Temple's bound with a proved gap for an 11-site piece of the triangular lattice in the Hubbard model

The sites, with one orbital each, lie on a triangular grid:

 1   2   3   4
   5   6   7       8
     9      10  11

The 16 nearest-neighbour bonds are 1–2–3–4, 5–6–7, 10–11, 1–5, 2–5, 2–6, 3–6, 3–7, 4–7, 5–9, 6–9, 7–10 and 8–11. The Hamiltonian is H = −t Σ hᵢⱼ + U Σ nᵢ↑nᵢ↓, where hᵢⱼ = Σσ (c†ᵢσ cⱼσ + h.c.) hops along a bond. Here t = 1 and U = 1.5, so energies are in units of t.

With seven electrons and total spin 1/2, this finite lattice model has 29,040 multiplets, with energies E₀ ≤ E₁ ≤ …. We bound E₀ from both sides, using only products of the Hamiltonian with vectors.

Bounds are rounded outwards: lower ones (including Temple's ρ) down, and upper ones (the mean energies) up. Differences and percentages come from the printed numbers.

Temple's inequality says that a state with mean energy m and variance σ² gives E₀ ≥ m − σ²/(ρ − m), provided that m < ρ ≤ E₁. It follows from ⟨(H − E₀)(H − ρ)⟩ ≥ 0. A Ritz value for E₁ is an upper bound, so it can't serve as ρ. But the repulsion is positive, so no level Eⱼ falls as U grows, and at U = 0 all are known. The one-electron levels are −3.60052, −2.02385, −1.36628, −0.65502, −0.21168, 0.21354, 0.87878, 1.36727, 1.49401, 1.77776 and 2.12601. Listing their occupations from the lowest up, the free doublets begin:

level | occupations | energy
E₀ | 2221 | −14.63632
E₁ | 22201 | −14.19298
E₂ | 2212 | −13.92506
E₃ | 222001 | −13.76776
E₄–E₅ | 22111 | −13.48172
E₆ | 2122 | −13.26749
E₇ | 2220001 | −13.10252
E₈–E₉ | 221101 | −13.05650
E₁₀ | 22102 | −13.03838
E₁₁–E₁₂ | 21211 | −12.82415
E₁₃ | 22021 | −12.77046
E₁₄ | 22200001 | −12.61403

The free E₁ gives ρ = −14.193, but at U = 1.5 the best trial state has m = −13.2550258, which is above it. So start from E₁₄ ≥ −12.615 and raise U in steps, with the start and the steps planned from the numerical low spectrum up to the final U. Eⱼ ≥ x means that at most j levels lie below x, so finding i of them in a window under x leaves at most j − i below the window, there and at all larger U. Residuals verify each value to 10⁻⁴ (2.7 s in all, without the planning).

U | known | eigenvalues found below that | conclusion
0.1 | E₁₄ ≥ −12.615 | −12.6525, −12.7116, −12.7202 | E₁₁ ≥ −12.721
0.25 | E₁₁ ≥ −12.721 | −12.7398, −12.7791, −12.8133, −12.8147 | E₇ ≥ −12.815
0.4 | E₇ ≥ −12.815 | −12.8232 | E₆ ≥ −12.824
0.6 | E₆ ≥ −12.824 | −12.8298 | E₅ ≥ −12.830
0.75 | E₅ ≥ −12.830 | −12.8635, −12.9819 | E₃ ≥ −12.982
0.9 | E₃ ≥ −12.982 | −12.9895 | E₂ ≥ −12.990
1.1 | E₂ ≥ −12.990 | −13.0300 | E₁ ≥ −13.031

So ρ = −13.031 is valid at U = 1.5, whereas such a chain from E₇ or E₁₁ is estimated to end near −13.47 or −13.42. The trial states are Lanczos vectors grown from the free ground doublet, which has Σ⟨nᵢ↑nᵢ↓⟩ = 0.0689 + 0.0904 + 0.1041 + 0.0643 + 0.1147 + 0.0879 + 0.1236 + 0.0578 + 0.0606 + 0.0907 + 0.2228 = 1.0858, and so m ≈ −14.63632 + 1.5×1.0858. The tridiagonal matrix begins with −13.01, −6.26, −4.31, −2.38, −1.19 on its diagonal and 1.20, 2.74, 4.44, 5.43 beside it. Lehmann's bound is Temple's for the vector of the same Krylov space that makes it highest. Widths are shares of the 0.248 that m gains in all.

Lanczos steps | m ≥ E₀ | σ² | ρ − m | Temple | width | Lehmann | width
0 | −13.007 | 1.43 | −0.024 | no bound | – | no bound | –
1 | −13.213 | 0.216 | 0.182 | −14.40 | 479% | −14.27 | 426%
2 | −13.240 | 0.0678 | 0.209 | −13.57 | 133% | −13.48 | 97%
3 | −13.249 | 0.0283 | 0.218 | −13.38 | 53% | −13.332 | 33%
4 | −13.252 | 0.0124 | 0.221 | −13.309 | 23% | −13.285 | 13%
6 | −13.25407 | 0.00223 | 0.22307 | −13.265 | 4.4% | −13.2597 | 2.3%
8 | −13.25457 | 0.00136 | 0.22357 | −13.2607 | 2.5% | −13.2565 | 0.78%
10 | −13.25487 | 0.000693 | 0.22387 | −13.2580 | 1.3% | −13.25570 | 0.33%
12 | −13.25499 | 0.000189 | 0.22399 | −13.25584 | 0.34% | −13.25530 | 0.13%
15 | −13.2550258 | 0.0000196 | 0.2240258 | −13.255114 | 0.036% | −13.255068 | 0.017%

Taking E₀ ≈ −13.2550258, after two steps the upper bound is off by 0.015 and Temple's by 0.31. The inequality allows the admixed states to sit at ρ, 0.224 above E₀, while their typical excitation energy σ²/(m − E₀) is 0.0678/0.015 ≈ 4.5. The numerical E₁ ≈ −12.671 in place of ρ would narrow Temple's last bracket by a factor of 2.61. Temple's last bound is −13.255114, and Lehmann's best gives −13.255068 ≤ E₀ ≤ −13.2550258. This doublet is nondegenerate, with the next at least 0.2240258 higher.